Two-sided Dirac bounds for an inner electron in a screened Zr atom

In the continuum in three dimensions (ħ = c = 1, unit mass), the radial Dirac equations are G′ + κG/r = (1 + E − V)F and F′ − κF/r = (1 − E + V)G, with V = −0.292e^(−0.028r)/r. This is a rounded one-electron model for Z = 40, with mc² taken as 511 keV. The less singular solution is taken at r = 0. Bound the lowest level above −1 for κ = −1 (1s1/2), κ = −2 (2p3/2) and κ = 1 (2p1/2). Errors are relative to the binding energy 1 − E.

Bounds are rounded outwards (lower ones down, upper ones up). Errors come from the printed numbers.

Eliminating F shows that Q = ∫[(G′ + κG/r)²/(1 + E − V) + (1 − E + V)G²] dr vanishes on an eigenfunction. Its denominator is positive for E > −1, as V ≤ 0. Completing the square with any guess y(r) for −F/G gives Q ≥ ∫(1 + y²)(L − E)G² dr, where L = V + (1 − y² + y′ − 2κy/r)/(1 + y²). So E ≥ inf L. Since Q falls as E rises, any G with Q < 0 at a trial energy under 1 puts a level below it (Talman's minimax). Averages are taken in G². From a simple start, and with coefficients from convex optimization, each step adds the term that does best and can be rounded and proved in interval arithmetic, with near ties going to the shorter formula. A few of the others, picked by rank, are compared with it, using unrounded and uncertified optima. The tables give L at a few radii, the lower bound's error, and the time to round and prove it. Errors are measured from the middle of a validated node count's interval.

Take κ = −1 (1s1/2). As V ≥ −0.292/r, E ≥ √(1 − 0.292²) ≥ 0.9564 (21%).
1. With y = 0.15, L = V + (0.9775 + 0.3/r)/1.0225 ≥ 0.9559, tightest at r = ∞.
2. Adding r/(20 + r) removes 95% of the error. That gain would be 99% as large with e^(−0.05r) and 24% with r/√(0.25 + r²). With y = 0.151 − 0.015r/(20 + r), y′ + 2y/r = 0.302/r − 0.03(30 + r)/(20 + r)² and L ≥ 0.96367, tightest at r ≈ 3.3 and ∞.
3. Adding e^(−0.1r) removes 99% of the error. That gain would be 99.7% as large with r e^(−0.05r) and 42% with r/(4 + r²). With y = 0.159 − 0.02384r/(20 + r) − 0.0097e^(−0.1r), y′ + 2y/r = 0.318/r − 0.04768(30 + r)/(20 + r)² + 0.00097(r − 20)e^(−0.1r)/r and L ≥ 0.9640507, tightest at r ≈ 2.1 and 8.0.
4. Adding r/√(100 + r²) removes 80% of the error. That gain would be 65% as large with r e^(−0.5r) and 30% with r/(400 + r²). With y = 0.1618 − 0.026r/(20 + r) − 0.0125476e^(−0.1r) − 0.001444r/√(100 + r²), y′ + 2y/r = 0.3236/r − 0.052(30 + r)/(20 + r)² + 0.00125476(r − 20)e^(−0.1r)/r − 0.002888(150 + r²)/(100 + r²)^(3/2) and L ≥ 0.96405423, tightest at r ≈ 2.9 and 8.8.
A node count gives 0.964055127 < E < 0.964055128.
step | L(0.7) | L(2.2) | L(4.5) | L(8) | L(10) | error | time
1 | 0.9661 | 0.9646 | 0.9640 | 0.9635 | 0.9633 | 23% | 20 ms
2 | 0.96643 | 0.96382 | 0.96377 | 0.96421 | 0.96445 | 1.1% | 0.1 s
3 | 0.9640950 | 0.9640508 | 0.9640537 | 0.9640508 | 0.9640534 | 0.012% | 0.2 s
4 | 0.96405495 | 0.96405436 | 0.96405460 | 0.96405436 | 0.96405472 | 0.0025% | 0.3 s
G = r e^(−0.3r) has ⟨V⟩ = −1971/24649 ≈ −0.07996268 and ⟨0.3²/(1.964128 − V)⟩ ≈ 0.04409049, whose sum is below −0.035872, so E ≤ 0.964128 (0.20%). G = r^0.96 e^(−0.291r) has ⟨V⟩ ≈ −0.080876706 and ⟨(0.04/r + 0.291)²/(1.9640566 − V)⟩ ≈ 0.044933256, whose sum is below −0.0359434, so E ≤ 0.9640566 (0.0041%). The Schrödinger equation gives about 0.964989, rest mass included, which these bounds exclude even without the node count.

Take κ = −2 (2p3/2). As V ≥ −0.292/r, E ≥ √(1 − (0.292/2)²) ≥ 0.98928 (154%).
1. With y = 0.074, L = V + (0.994524 + 0.296/r)/1.005476 ≥ 0.9891, tightest at r = ∞.
2. Adding 1/(50 + r) removes 99% of the error. That gain would be 99% as large with e^(−0.02r). With y = 0.0455 + 1.53/(50 + r), y′ + 4y/r = 0.182/r + 1.53(200 + 3r)/(r(50 + r)²) and L ≥ 0.995681, tightest at r ≈ 14 and 230.
3. Adding e^(−0.05r) removes 98% of the error. That gain would be 96% as large with r e^(−0.02r). With y = 0.0414 + 2.063/(50 + r) − 0.00915e^(−0.05r), y′ + 4y/r = 0.1656/r + 2.063(200 + 3r)/(r(50 + r)²) + 0.0004575(r − 80)e^(−0.05r)/r and L ≥ 0.9957753, tightest at r ≈ 9.2 and 26.
A node count gives 0.99577686 < E < 0.99577687.
step | L(5) | L(10) | L(17) | L(27) | L(40) | error | time
1 | 0.99721 | 0.99648 | 0.99575 | 0.99493 | 0.99409 | 158% | 10 ms
2 | 0.996374 | 0.995734 | 0.995698 | 0.995798 | 0.995874 | 2.3% | 0.1 s
3 | 0.9957847 | 0.9957754 | 0.9957764 | 0.9957755 | 0.9957819 | 0.037% | 0.2 s
G = r² e^(−0.14r) has ⟨V⟩ = −1022/73205 ≈ −0.01396080 and ⟨0.14²/(1.995792 − V)⟩ ≈ 0.00975274, whose sum is below −0.004208, so E ≤ 0.995792 (0.36%). G = r^1.9 e^(−0.13r) has ⟨V⟩ ≈ −0.013545027 and ⟨(0.1/r + 0.13)²/(1.9957798 − V)⟩ ≈ 0.009324781, whose sum is below −0.0042202, so E ≤ 0.9957798 (0.069%).

Take κ = 1 (2p1/2).
1. With y = −2.5 + 2.555r/(0.5 + r), y′ − 2y/r = 5/r − 5.11(1 + 4r)/(1 + 2r)² and L ≥ 0.99384, tightest at r ≈ 9.1 and ∞.
2. Adding 1/(50 + r) removes 94% of the error. That gain would be 98% as large with e^(−0.02r). With y = −3.13 + 3.174r/(0.5 + r) + 1.992/(50 + r), y′ − 2y/r = 6.26/r − 6.348(1 + 4r)/(1 + 2r)² − 1.992(100 + 3r)/(r(50 + r)²) and L ≥ 0.99547, tightest at r ≈ 6.1 and 21.
3. Adding r/(4 + r²) removes 75% of the error. That gain would be 94% as large with r/√(0.25 + r²). With y = −3.64 + 3.685r/(0.5 + r) + 1.9/(50 + r) + 0.246r/(4 + r²), y′ − 2y/r = 7.28/r − 7.37(1 + 4r)/(1 + 2r)² − 1.9(100 + 3r)/(r(50 + r)²) − 0.246(4 + 3r²)/(4 + r²)² and L ≥ 0.995553, tightest at r ≈ 21.
A node count gives 0.99558087 < E < 0.99558088.
step | L(4) | L(9.6) | L(17) | L(27) | L(40) | error | time
1 | 1.00386 | 0.99386 | 0.99497 | 0.99583 | 0.99612 | 39% | 80 ms
2 | 0.99606 | 0.99553 | 0.99549 | 0.99549 | 0.99554 | 2.5% | 0.2 s
3 | 0.996045 | 0.995565 | 0.995557 | 0.995561 | 0.995587 | 0.63% | 0.6 s
G = r² e^(−0.14r) has ⟨V⟩ = −1022/73205 ≈ −0.01396080 and ⟨(3/r − 0.14)²/(1.995609 − V)⟩ ≈ 0.00956965, whose sum is below −0.004391, so E ≤ 0.995609 (0.64%). G = r^1.82 e^(−0.129r) has ⟨V⟩ ≈ −0.014224092 and ⟨(2.82/r − 0.129)²/(1.9955827 − V)⟩ ≈ 0.009806764, whose sum is below −0.0044173, so E ≤ 0.9955827 (0.041%).

Without the node counts, the best bounds above put E(−2) − E(−1) between 16.2082 and 16.2118 keV, and E(1) − E(−2) between −0.116 and −0.098 keV, which fixes the sign of this spin–orbit splitting.